8 bosons with Coulomb and harmonic forces in 3D

In the 3D continuum (ħ = 1), 8 bosons have H = Σ pᵢ²/2 + Σ (−1/rᵢⱼ + rᵢⱼ²/10), with 28 pairs. Bound the lowest energy E at zero total momentum.

Final and intermediate bounds are rounded outwards (lower ones down, upper ones up), with their coefficients rounded in the safe direction. Gaps come from the printed numbers.

1. Hall and Post's identity. At zero total momentum Σ pᵢ² = Σ (pᵢ − pⱼ)²/8, so H is 1/4 of a sum over pairs of h = −∇² − 4/r + 0.4r².

2. A Coulomb envelope. Positive powers of r are convex in 1/r, so they lie above their tangents, and −∇² − g/r ≥ −g²/(2ℓ + 2)² at angular momentum ℓ.
Touching at r = 0.5, h ≥ −∇² + 0.3 − 4.1/r ≥ 0.3 − 4.1²/4 ≥ −3.903.
So E ≥ 7(−3.903) ≥ −27.33.

3. Local energies. If φu > 0 and Q = r(h − ε)(φu)/φ ≥ 0, then h ≥ ε at that angular momentum, by Barta's inequality. The polynomial u is the series solution of Q = 0, cut off and rounded down.
ε = −4.4, φ = exp(−2.1r − 0.15r²): Q = −ru″ − (2 − 4.2r − 0.6r²)u′ + (0.2 + 0.89r − 1.26r² + 0.31r³)u.
Then u = 1 + 0.1r gives Q ≥ 1.33r − 1.12r² + 0.184r³ + 0.031r⁴ ≥ r(r − 2.02)²(0.3092 + 0.031r), term by term.
ε = −3.80, φ = exp(−2.2r − 0.15r²): Q = −ru″ − (2 − 4.4r − 0.6r²)u′ + (0.4 − 0.14r − 1.32r² + 0.31r³)u.
Then u = 1 + 0.2r + 0.136r² gives Q ≥ 0.004r + 0.0232r² + 0.1901r³ − 0.1176r⁴ + 0.04216r⁵ ≥ 0, as 0.1176² ≤ 4·0.1901·0.04216.
ε = −3.740, φ = exp(−2.4r − 0.15r²): Q = −ru″ − (2 − 4.8r − 0.6r²)u′ + (0.8 − 1.12r − 1.44r² + 0.31r³)u.
Then u = 1 + 0.4r + 0.1866r² + 0.02438r³ gives Q ≥ 0.0004r + 0.00008r² + 0.11950r³ − 0.12813r⁴ + 0.022738r⁵ + 0.0075578r⁶ ≥ r³(r − 1.58)²(0.04662 + 0.0075578r), term by term.
The first polynomial gives E ≥ 7(−4.4) = −30.8, and the last E ≥ 7(−3.740) = −26.18.

4. A trial state. With all 8 in exp(−r²/2), the relative motion has the oscillator energy 21/2, half of it kinetic, and Σ⟨1/rᵢⱼ⟩ = 28·√(2/π) ≥ 22.340 and Σ⟨rᵢⱼ²⟩ = 28·3 = 84.

5. The upper bound. Stretching that state by t gives ⟨H⟩ ≤ 21/(4t²) − 22.34/t + 8.4t². At t = 0.44, E ≤ −22.02.

Result: −26.18 ≤ E ≤ −22.02. Relative to the trial state's kinetic energy, (21/4)/0.44² ≈ 27.1, the gaps are 19.6% (Coulomb envelope), 32.4% (first polynomial) and 15.4% (last polynomial). The pair's numerical solution, which guided each ε, would give −26.10 (uncertified).

Second case. 8 bosons have H = Σ pᵢ²/2 + Σ (−1/rᵢⱼ + rᵢⱼ²/2), with 28 pairs.

1. Hall and Post's identity. At zero total momentum Σ pᵢ² = Σ (pᵢ − pⱼ)²/8, so H is 1/4 of a sum over pairs of h = −∇² − 4/r + 2r².

2. A Coulomb envelope.
Touching at r = 0.5, h ≥ −∇² + 1.5 − 4.5/r ≥ 1.5 − 4.5²/4 ≥ −3.563.
So E ≥ 7(−3.563) ≥ −24.95.

3. Local energies.
ε = −3.3, φ = exp(−2.1r − 0.35r²): Q = −ru″ − (2 − 4.2r − 1.4r²)u′ + (0.2 + 0.99r − 2.94r² + 1.51r³)u.
Then u = 1 + 0.1r gives Q ≥ 1.43r − 2.71r² + 1.21r³ + 0.151r⁴ ≥ r(r − 0.96)²(1.49 + 0.151r), term by term.
ε = −2.98, φ = exp(−2.7r − 0.35r²): Q = −ru″ − (2 − 5.4r − 1.4r²)u′ + (1.4 − 2.21r − 3.78r² + 1.51r³)u.
Then u = 1 + 0.7r + 0.425r² gives Q ≥ 0.838r² − 0.8853r³ − 0.5495r⁴ + 0.6417r⁵ ≥ r²(r − 1.03)²(0.7724 + 0.6417r), term by term.
ε = −2.915, φ = exp(−2.8r − 0.35r²): Q = −ru″ − (2 − 5.6r − 1.4r²)u′ + (1.6 − 2.825r − 3.92r² + 1.51r³)u.
Then u = 1 + 0.8r + 0.489r² + 0.0999r³ gives Q ≥ 0.001r + 0.0004r² + 0.1999r³ − 0.5716r⁴ + 0.3467r⁵ + 0.1508r⁶ ≥ r³(r − 0.60)²(0.527 + 0.1508r), term by term.
The first polynomial gives E ≥ 7(−3.3) = −23.1, and the last E ≥ 7(−2.915) ≥ −20.41.

4. A trial state. As in the last case.

5. The upper bound. Stretching that state by t gives ⟨H⟩ ≤ 21/(4t²) − 22.34/t + 42t². At t = 0.39, E ≤ −16.37.

Result: −20.41 ≤ E ≤ −16.37. Relative to the trial state's kinetic energy, (21/4)/0.39² ≈ 34.5, the gaps are 24.9% (Coulomb envelope), 19.5% (first polynomial) and 11.7% (last polynomial). The pair's numerical solution would give −20.20 (uncertified).